A stack of three layers of electrons and holes

Fermions with the Coulomb interaction fill parallel planes, each with density 1/(πr_s²) and a neutralizing background in that plane, with no tunnelling. In Hartree units, we bound the ground-state energy per particle, ε, for d = 0.4, 1 and 2.

Layer | Height z | Charge | r_s | Flavours | Principal masses
1 | 0 | −1 | 2 | 4 | 0.5, 2.5
2 | d | 1 | 1 | 1 | 0.5
3 | 3d | 1 | 1.5 | 4 | 0.5

Bounds on ε are rounded outwards (lower ones down, upper ones up). Gaps and the trial's gain come from the printed numbers.

A layer with ν flavours has kinetic energy at least t = 1/(ν m r_s²), and its Fermi sea has the exchange energy −8/(3π√ν r_s), with m the masses' geometric mean and exchange reduced by the ellipse. From above, each layer is independently a sea, a polarized sea or a crystal (a polarized determinant of Gaussians on a triangular lattice). Let x be its share of the particles.

Layer | Share x | t | Exchange | Best state | Kinetic | Potential
1 | 9/61 | 0.0559 | −0.204 | polarized | 0.2236 | −0.4078
2 | 36/61 | 2.0000 | −0.849 | sea | 2.0000 | −0.8488
3 | 16/61 | 0.2222 | −0.283 | sea | 0.2222 | −0.2829
So Σxt = 1.2469 and ε ≤ 0.637.

From below (Onsager, Lieb–Narnhofer), smear each charge of layer i, and its background, over a ball of radius Rᵢ, and let zᵢⱼ be the layers' distances. By Newton's theorem that can only lower repulsion, and leaves attraction alone if Rᵢ + Rⱼ ≤ zᵢⱼ. The smeared energy is positive, once the self-energies 3x/(5R) are added. A sheet's potential is −2πn|z|, so unsmearing the backgrounds costs xᵢ⟨|zᵢⱼ + h − h′| − zᵢⱼ⟩/r_s,j² for each ordered pair of layers, h and h′ being heights in their balls. Within a layer that's 18xR/(35r_s²). For hollow shells 3/5 and 18/35 become 1/2 and 2/3.

d = 0.4 | 1 | 2 | 3
R | 0.136 | 0.264 | 1.064
R/r_s | 0.068 | 0.26 | 0.71
self-energy | 0.6509 | 1.3413 | 0.1479
own background | 0.0026 | 0.0801 | 0.0638
Opposite charges about touch for 1–2 (0.136 + 0.264 ≤ 0.4) and 1–3 (0.136 + 1.064 ≤ 1.2). The overlap 2–3 (0.264 + 1.064 > 0.8) costs 0.0062. So ε ≥ 1.2469 − 2.1401 − 0.1465 − 0.0062, which certifies −1.046.

d = 1 | 1 | 2 | 3
R | 0.38 | 0.62 | 1.62
R/r_s | 0.19 | 0.62 | 1.1
self-energy | 0.2330 | 0.5711 | 0.0971
own background | 0.0072 | 0.1882 | 0.0971
Opposite charges about touch for 1–2 (0.38 + 0.62 ≤ 1). The overlap 2–3 costs less than 0.0001. So ε ≥ 1.2469 − 0.9012 − 0.2925 − 0.0001, which certifies 0.053.

d = 2 | 1 | 2 | 3
R | 1.02 | 0.98 | 1.62
R/r_s | 0.51 | 0.98 | 1.1
self-energy | 0.0868 | 0.3613 | 0.0971
own background | 0.0193 | 0.2974 | 0.0971
Opposite charges about touch for 1–2 (1.02 + 0.98 ≤ 2). No two layers' balls overlap. So ε ≥ 1.2469 − 0.5452 − 0.4138, which certifies 0.287.

ε ≥ | d = 0.4 | d = 1 | d = 2
equal shells | −1.353 (R = 0.2) | −0.002 (R = 0.5) | 0.251 (R = 1)
unequal shells | −0.745 | 0.122 | 0.271
unequal balls | −1.046 | 0.053 | 0.287
best gap/0.610, the trial's gain over Σxt | 227% | 84% | 57%